A sum of squares for three coupled anharmonic coordinates

(a) A particle in three dimensions has H = −∇² + V with V = x⁴ + y⁴ + y²z²/2 + 9x² − 2xy + xz/4 + 2z² (ħ²/2m = 1). E₀ is its lowest energy. Enclose E₀ between a sum of squares and a Gaussian.
(b) As in (a), with V = x⁴ + y⁴ + y²z²/2 + 9x² − 2xy + xz + 2z².
(c) As in (a), with V = x⁴ + y⁴ + y²z²/2 + 9x² − 2xy + 4xz + 2z².

Bounds are rounded outwards (lower ones down, upper ones up). Gaps and percentages come from the rounded numbers as printed.

(a) For any real vector field W, H = ΣAᵢ†Aᵢ + U with Aᵢ = ∂ᵢ + Wᵢ and U = V + div W − |W|². So E₀ ≥ min U.

W = (4x/3, 4y/3, 4z/3) has div W = 4 and |W|² = 16x²/9 + 16y²/9 + 16z²/9, so
  U = x⁴ + y⁴ + y²z²/2 + 65x²/9 − 2xy + xz/4 − 16y²/9 + 2z²/9 + 4
    = (x² − y²/2 + 4/9)² + (3/4)(y² − 10/9)² + (xy − 1/6)² + y²z²/2 + (19/3)(x − 5y/38 + 3z/152)² + (17/76)(y + 5z/68)² + 535z²/2448 + 923/324
and E₀ ≥ 923/324 > 2.84.

W = (14x/5, 4y/5, 7z/5) has div W = 5 and |W|² = 196x²/25 + 16y²/25 + 49z²/25, so
  U = x⁴ + y⁴ + y²z²/2 + 29x²/25 − 2xy + xz/4 − 16y²/25 + z²/25 + 5
    = (x² − 2y²/5 + 2/25)² + (21/25)(y² − 7/10)² + (4/5)(xy − 3/8)² + (1/2)(yz + 1/5)² + (x − 7y/10 + z/8)² + (11/100)(y − 5z/44)² + 101z²/4400 + 8899/2000
and E₀ ≥ 8899/2000 > 4.44.

Upper bound. Let ψ² be Gaussian with covariance C = [[α, κ, λ], [κ, β, ν], [λ, ν, δ]] and mean 0, so that its kinetic energy is tr C⁻¹/4. Here ⟨V⟩ = 3α² + 3β² + βδ/2 + ν² + 9α − 2κ + λ/4 + 2δ. With α = 1/6, β = 1/3, δ = 1/3, κ = 0, λ = 0 and ν = 0, E₀ ≤ (3/2 + 3/4 + 3/4) + (1/12 + 1/3 + 1/18 + 3/2 + 2/3) = 203/36 < 5.64.

So 4.44 ≤ E₀ ≤ 5.64, a gap of 21% of the zero-point energy (5.59). Numerically (uncertified) E₀ ≈ 5.589. On the same scale the lower bounds 2.84 and 4.44 miss it by 49% and 21%, and the upper by 0.91%.

(b) W = (4x/3, 4y/3, 4z/3) has div W = 4 and |W|² = 16x²/9 + 16y²/9 + 16z²/9, so
  U = x⁴ + y⁴ + y²z²/2 + 65x²/9 − 2xy + xz − 16y²/9 + 2z²/9 + 4
    = (x² − 2y²/3 + 11/18)² + (5/9)(y² − 7/6)² + (4/3)(xy − 1/8)² + y²z²/2 + 6(x − 5y/36 + z/12)² + (47/216)(y + 15z/47)² + 67z²/423 + 1231/432
and E₀ ≥ 1231/432 > 2.849.

W = (8x/3, y, 4z/3) has div W = 5 and |W|² = 64x²/9 + y² + 16z²/9, so
  U = x⁴ + y⁴ + y²z²/2 + 17x²/9 − 2xy + xz − y² + 2z²/9 + 5
    = (x² − y²/2 + 1/9)² + (3/4)(y² − 22/27)² + (xy − 1/3)² + (1/2)(yz + 1/3)² + (5/3)(x − 2y/5 + 3z/10)² + (1/15)(y + z/2)² + z²/18 + 2101/486
and E₀ ≥ 2101/486 > 4.323.

Upper bound. Here ⟨V⟩ = 3α² + 3β² + βδ/2 + ν² + 9α − 2κ + λ + 2δ. With α = 1/6, β = 1/3, δ = 1/3, κ = 1/60, λ = −1/75 and ν = −1/150, E₀ ≤ (12495/8263 + 6230/8263 + 24875/33052) + (1/12 + 1/3 + 139/2500 + 3/2 − 1/30 − 1/75 + 2/3) < 5.611.

So 4.323 ≤ E₀ ≤ 5.611, a gap of 23% of the zero-point energy (5.59). Numerically (uncertified) E₀ ≈ 5.5832. On the same scale the lower bounds 2.849 and 4.323 miss it by 49% and 23%, and the upper by 0.50%.

(c) W = (5x/4, 5y/4, 5z/4) has div W = 15/4 and |W|² = 25x²/16 + 25y²/16 + 25z²/16, so
  U = x⁴ + y⁴ + y²z²/2 + 119x²/16 − 2xy + 4xz − 25y²/16 + 7z²/16 + 15/4
    = (x² − 7/8)² + (y² − 27/32)² + (1/2)(yz + 7/16)² + (147/16)(x − 16y/147 + 32z/147)² + (19/1176)(y − 5z/76)² + 5z²/2432 + 2229/1024
and E₀ ≥ 2229/1024 > 2.17.

W = (2x, y, z) has div W = 4 and |W|² = 4x² + y² + z², so
  U = x⁴ + y⁴ + y²z²/2 + 5x² − 2xy + 4xz − y² + z² + 4
    = (x² − y²/2 + 1/4)² + (3/4)(y² − 2/3)² + (xy − 1/4)² + (1/2)(yz + 1/2)² + (9/2)(x − y/6 + 4z/9)² + (1/8)(y + 2z/3)² + z²/18 + 41/12
and E₀ ≥ 41/12 > 3.41.

Upper bound. Here ⟨V⟩ = 3α² + 3β² + βδ/2 + ν² + 9α − 2κ + 4λ + 2δ. With α = 1/6, β = 1/3, δ = 1/3, κ = 1/60, λ = −1/30 and ν = 0, E₀ ≤ (20/13 + 49/65 + 199/260) + (1/12 + 1/3 + 1/18 + 3/2 − 1/30 − 2/15 + 2/3) = 647/117 < 5.53.

So 3.41 ≤ E₀ ≤ 5.53, a gap of 39% of the zero-point energy (5.49). Numerically (uncertified) E₀ ≈ 5.488. On the same scale the lower bounds 2.17 and 3.41 miss it by 60% and 38%, and the upper by 0.77%.